Choosing moments to bound the energy of a seven-site cluster with 13 bonds in the Hubbard model

The seven sites have one orbital each, and the 13 bonds are 1–2–3–4–5, 1–3, 1–4, 1–5, 1–6, 2–4, 2–5, 2–6, 2–7 and 4–6. The Hamiltonian is H = −t Σ hᵢⱼ + U Σ nᵢ↑nᵢ↓, where hᵢⱼ = Σσ (c†ᵢσ cⱼσ + h.c.) hops along a bond. Here t = 1 and U = 8, so energies are in units of t.

E₀ is the lowest energy of this finite lattice model with nine electrons. Which of 10 families of constraints raise a lower bound on it most?

Bounds are rounded outwards (lower ones down, upper ones up). Unless stated otherwise, gaps and percentages come from the printed numbers.

The one-electron levels are −4.216, −0.446, 0 (twice), 1, 1.431 and 2.231, so nine free electrons leave an open shell, with one in the orbital at 1, at a total of −8.32. With the interaction, the best determinant found, with Sᶻ = 3/2, gives E₀ ≤ 11.3062, and a Lanczos vector of spin 1/2 over 735 determinants gives E₀ ≤ 10.7900. Their difference, 0.5162, serves as the correlation energy.

A ground state chosen with total Sᶻ = ½ makes the matrix ⟨A†B⟩ positive semidefinite for A, B in any list of operators, and has ⟨A†(Σnᵢ − 9)⟩ = ⟨A†(Sᶻ − ½)⟩ = 0, so the least ⟨H⟩ under these conditions is a lower bound. The first list has 1, cᵢσ, nᵢ, nᵢ↑nᵢ↓, cᵢ↑cᵢ↓, the spins Sᵢ and their adjoints. Averaging over the 12 permutations of the sites that preserve H leaves 110 unknown moments, and the bound is 7.7737. No state has the optimal moments found. They make site 2 empty, single and double with probabilities p₀ = 0.000, p₁ = 1.000 and p₂ = 0.000, for which Cauchy–Schwarz limits √(⟨h₁₂⟩² + ⟨h₂₃⟩² + ⟨h₂₄⟩² + ⟨h₂₅⟩² + ⟨h₂₆⟩² + ⟨h₂₇⟩²) to √(8p₁)(√p₀ + √p₂) = 0.00, yet they have √(0.467² + 0.480² + 0.467² + 0.480² + 0.480² + 1.695²) = 2.00.

At site 3 the equations of motion are
  [c₃↑, H] = −c₁↑ − c₂↑ − c₄↑ + 8n₃↓c₃↑,
  [n₃↓c₃↑, H] = 8n₃↓c₃↑ − (n₃↓c₁↑ − S⁻₃c₁↓ + c†₁↓c₃↑c₃↓) − (n₃↓c₂↑ − S⁻₃c₂↓ + c†₂↓c₃↑c₃↓) − (n₃↓c₄↑ − S⁻₃c₄↓ + c†₄↓c₃↑c₃↓).
They suggest some of these 10 candidates, each taken together with adjoints, spin-rotated images and i ↔ j:
- Hubbard operators: nᵢ↓cᵢ↑ on the 7 sites
- bond hops: c†ᵢσ cⱼσ′ on the 13 bonds
- spin-dressed electrons: Sᶻᵢcⱼ↑ + S⁻ᵢcⱼ↓ on the 13 bonds
- charge-dressed electrons: nᵢcⱼ↑ on the 13 bonds
- pair-dressed holes: c†ⱼ↓cᵢ↑cᵢ↓ on the 13 bonds
- spin twists: Sᵢ×Sⱼ on the 13 bonds
- distant charge dressings: nᵢcₖ↑ on the 8 pairs i, k two bonds apart
- two-site density matrices: ρ ⪰ 0 on the 13 bonds
- three-site density matrices: ρ ⪰ 0 on the 24 connected triples
- stationarity conditions: ⟨[H, A†B]⟩ = 0, true of any eigenstate, for A and B of the form cᵢ↑ or nᵢ↓cᵢ↑

Each round tries every candidate left. The table gives the share of the remaining gap that it closes, and the best is kept. A row ends when its family is kept. We stop after six rounds. Figures for sets whose bounds aren't printed use unrounded values.

candidate | round 1 | round 2 | round 3 | round 4 | round 5 | round 6
Hubbard operators | 65%
bond hops | 54% | 23% | 14% | 6% | 2% | 4%
spin-dressed electrons | 0% | 66%
charge-dressed electrons | 29% | 33% | 31% | 23%
pair-dressed holes | 38% | 9% | 20% | 19% | 29%
spin twists | 0% | 0% | <0.1% | 0% | 0% | <0.1%
distant charge dressings | 3% | 3% | 6% | 3% | 6% | 7%
two-site density matrices | 42% | 26% | 4% | 0% | 0% | 0%
three-site density matrices | 57% | 46% | 48%
stationarity conditions | 0% | 4% | 3% | 5% | 7% | 12%

round | added | moments | largest block | seconds for the kept set | E₀ ≥ | gap/correlation energy
1 | Hubbard operators | 154 | 14 | 0.08 | 9.7357 | 204%
2 | spin-dressed electrons | 367 | 23 | 0.4 | 10.4311 | 70%
3 | three-site density matrices | 1083 | 23 | 3.6 | 10.6018 | 36%
4 | charge-dressed electrons | 1195 | 35 | 4.6 | 10.6445 | 28%
5 | pair-dressed holes | 1359 | 48 | 5.6 | 10.6860 | 20%
6 | stationarity conditions | 1359 | 48 | 5.4 | 10.6989 | 18%

The spin-dressed electrons work together with the Hubbard operators: they raise the bound by under 0.001 in round 1, but by 0.6954 in round 2. Once the Hubbard operators are in, the gain from bond hops falls from 1.627 to 0.243. Leaving one family out of the final set multiplies its gap by 4.3 (Hubbard operators), 3.4 (spin-dressed electrons), 2.2 (three-site density matrices), 1.54 (charge-dressed electrons), 1.48 (pair-dressed holes) and 1.14 (stationarity conditions).

Here are some uncertified moments of the optima found, beside the symmetry-averaged trial state's. Spin correlations are left out where the energy needn't fix them yet.

moment | round 1 | round 2 | round 6 | trial state
⟨n₁⟩ | 1.163 | 1.208 | 1.212 | 1.174
⟨n₂⟩ | 1.262 | 1.259 | 1.223 | 1.149
⟨n₃⟩ | 1.323 | 1.352 | 1.381 | 1.484
⟨n₇⟩ | 1.442 | 1.269 | 1.211 | 1.050
⟨n₁↑n₁↓⟩ | 0.168 | 0.217 | 0.224 | 0.196
⟨n₂↑n₂↓⟩ | 0.267 | 0.288 | 0.259 | 0.192
⟨n₃↑n₃↓⟩ | 0.332 | 0.360 | 0.388 | 0.490
⟨n₇↑n₇↓⟩ | 0.445 | 0.277 | 0.221 | 0.065
⟨h₁₂⟩ | 0.213 | 0.242 | 0.289 | 0.382
⟨h₁₃⟩ | 0.548 | 0.478 | 0.474 | 0.486
⟨h₁₄⟩ | 0.423 | 0.372 | 0.303 | 0.348
⟨h₂₃⟩ | 0.443 | 0.504 | 0.465 | 0.442
⟨h₂₇⟩ | 1.133 | 0.965 | 0.913 | 0.807
⟨S₁·S₂⟩ | – | 0.056 | 0.031 | 0.100
⟨S₁·S₃⟩ | – | −0.004 | −0.023 | −0.053
⟨S₁·S₄⟩ | – | 0.084 | 0.057 | 0.144
⟨S₂·S₃⟩ | – | −0.025 | −0.026 | −0.042
⟨S₂·S₇⟩ | – | −0.281 | −0.360 | −0.444

With the multipliers checked in interval arithmetic, the families kept give 10.6989 ≤ E₀ ≤ 10.7900. For other values of U, here is the bracket with the first list and Hubbard operators, and the share of it that one more family closes.

U | −8 | −2 | 1 | 2 | 4 | 16
E₀ ≤ | −36.623 | −14.590 | −5.477 | −2.825 | 2.018 | 27.157
E₀ ≥ | −37.566 | −14.831 | −5.537 | −3.040 | 1.433 | 25.916
bond hops | 33% | 70% | 66% | 50% | 29% | 22%
spin-dressed electrons | 22% | 45% | 81% | 81% | 74% | 67%
charge-dressed electrons | 44% | 68% | 64% | 40% | 32% | 38%
pair-dressed holes | 24% | 40% | 35% | 24% | 18% | 6%
spin twists | 0% | 0% | 0% | 0% | 0% | 0%
distant charge dressings | 7% | 23% | 22% | 14% | 7% | 3%
two-site density matrices | 25% | 23% | 38% | 39% | 26% | 29%
three-site density matrices | 60% | 77% | 65% | 63% | 55% | 44%
stationarity conditions | 3% | 5% | 1% | 2% | 5% | 4%